The fifth electron miniband of a CdTe/CdMgTe superlattice with eight layers in 23.8 nm

At zero in-plane momentum, an electron's envelope u(z) has H = −(d/dz) p (d/dz) + V, with p = (38.1/m) meV nm² for a relative mass m. These model layers repeat without end:

layer | material | d (nm) | V (meV) | m
1 | Cd0.7Mg0.3Te | 1 | 360 | 0.12
2 | CdTe | 5 | 0 | 0.1
3 | Cd0.7Mg0.3Te | 1 | 360 | 0.12
4 | CdTe | 5 | 0 | 0.1
5 | Cd0.7Mg0.3Te | 0.8 | 360 | 0.12
6 | CdTe | 5 | 0 | 0.1
7 | Cd0.7Mg0.3Te | 2 | 360 | 0.12
8 | CdTe | 4 | 0 | 0.1

Enclose miniband 5 for all Bloch vectors, in meV.

All bounds are rounded outwards (lower ones down, upper ones up). Widths, gaps and percentages come from the printed bounds.

A free (Neumann) cut lets u jump, so it can only lower the levels. A hard (Dirichlet) one forces u = 0, and can only raise them. Neither leaves any dependence on the Bloch vector. Cutting all eight interfaces leaves boxes with levels V + p(jπ/d)², from j = 0 if free and j = 1 if hard. Here p ≈ 317.50, 381.00, 317.50, 381.00, 317.50, 381.00, 317.50, 381.00 and pπ²/d² ≈ 3133.6, 150.41, 3133.6, 150.41, 4896.2, 150.41, 783.40, 235.02. Rounded outwards, the free levels start 0, 0, 0, 0, 150, 150 and the hard ones 151, 151, 151, 236, 602, 602.

Cutting through the middles of layers 1, 3, 5 and 7 leaves four wells.

between layers | lowest free levels ≥ | lowest hard levels ≤
1 and 3 | 43.7, 204.6 | 101.3, 406.3
3 and 5 | 40.9, 200.9, 534.9 | 104.5, 419.1
5 and 7 | 48.0, 214.7 | 93.6, 374.7, 841.8
7 and 1 | 66.3, 285.1 | 127.4, 510.3

Sorted, these put miniband 5 in [200.9, 374.7] and miniband 6 above 204.6, which doesn't separate them.

Each level is certified by a count. A layer's solution with end values u and w gives ⟨H − E⟩ = a(u² + w²) − 2buw, where q = √(|E − V|/p), a = pq cot qd and b = pq/sin qd (hyperbolic if E < V). Adding these forms gives an exact Schur complement, a cyclic matrix in which neighbouring interfaces couple by −b (the last by +b if u is antiperiodic). So the levels below E number Σ ⌊qd/π⌋, over layers with E > V, plus that matrix's negative pivots (Wittrick–Williams).

By Floquet theory the bottom of miniband 5 is the fifth periodic level. At E = 216.9, with p and q unrounded in the later columns:

layer | E − V | q | qd | a | b
1 | −143.1 | 0.6713 | 0.671 | 363.826 | 294.847
2 | 216.9 | 0.7545 | 3.773 | 393.464 | −487.291
3 | −143.1 | 0.6713 | 0.671 | 363.826 | 294.847
4 | 216.9 | 0.7545 | 3.773 | 393.464 | −487.291
5 | −143.1 | 0.6713 | 0.537 | 434.321 | 378.418
6 | 216.9 | 0.7545 | 3.773 | 393.464 | −487.291
7 | −143.1 | 0.6713 | 1.343 | 244.352 | 119.473
8 | 216.9 | 0.7545 | 3.018 | −2315.149 | 2332.928

From the interface before layer 1, the diagonal is −1951.323, 757.290, 757.290, 757.290, 827.785, 827.785, 637.816, −2070.797 and the corner entry −2332.928. These rounded entries have pivots −1951, 802, 461, 569, 410, 479, 142, 1.2, of the same signs as the exact ones, so the count is 3 + 1 = 4 and the bottom is above 216.9.

The top of miniband 5 is the fifth antiperiodic level. At E = 228.1:

layer | E − V | q | qd | a | b
1 | −131.9 | 0.6445 | 0.645 | 360.295 | 296.537
2 | 228.1 | 0.7737 | 3.869 | 331.307 | −443.476
3 | −131.9 | 0.6445 | 0.645 | 360.295 | 296.537
4 | 228.1 | 0.7737 | 3.869 | 331.307 | −443.476
5 | −131.9 | 0.6445 | 0.516 | 431.440 | 379.819
6 | 228.1 | 0.7737 | 3.869 | 331.307 | −443.476
7 | −131.9 | 0.6445 | 1.289 | 238.264 | 122.031
8 | 228.1 | 0.7737 | 3.095 | −6322.073 | 6328.943

From the interface before layer 1, the diagonal is −5961.778, 691.602, 691.602, 691.602, 762.747, 762.747, 569.571, −6083.809 and the corner entry 6328.943. These rounded entries have pivots −5962, 706, 413, 479, 352, 353, 12.2, −6.0, of the same signs as the exact ones, so the count is 3 + 2 = 5 and the top is below 228.1.

Bisecting on the same count gives the levels for each choice of cut:

cut at | bottom ≥ | top ≤ | excess over the last row's width | time
every interface | 150 | 602 | 3947% | –
every barrier | 200.9 | 374.7 | 1456% | 0.96 s
middle of layer 1 only | 210.3 | 231.3 | 88% | 0.1 s on average
middle of layer 2 only | 112 | 255 | 1180% | –
middle of layer 3 only | 213.9 | 250.6 | 229% | –
middle of layer 4 only | 109 | 229 | 974% | –
middle of layer 5 only | 214.9 | 252.8 | 239% | –
middle of layer 6 only | 109 | 256 | 1216% | –
middle of layer 7 only | 214.8 | 229.7 | 33% | –
middle of layer 8 only | 111 | 261 | 1243% | –
no cut | 216.92 | 228.09 | – | 0.1 s

The free cut in layer 1 loses about 6.6 at the bottom. Adding γu² just after it and subtracting γu² just before it changes nothing in the uncut crystal, but makes the bound 215.18 at γ = 69, 216.92 at γ = 140 and 196.98 at γ = 280 meV nm. These γ are chosen from the uncut crystal's edge state, as about half, once and twice its p(du/dz)/u ≈ 139 there.

With no cut, the bottom is also at most 216.93 and the top at least 228.08, so the width lies in [11.15, 11.17]. Miniband 4 ends in [108.96, 108.97], so the gap below lies in [107.95, 107.97]. Miniband 6 starts in [261.88, 261.89], so the gap above lies in [33.79, 33.81].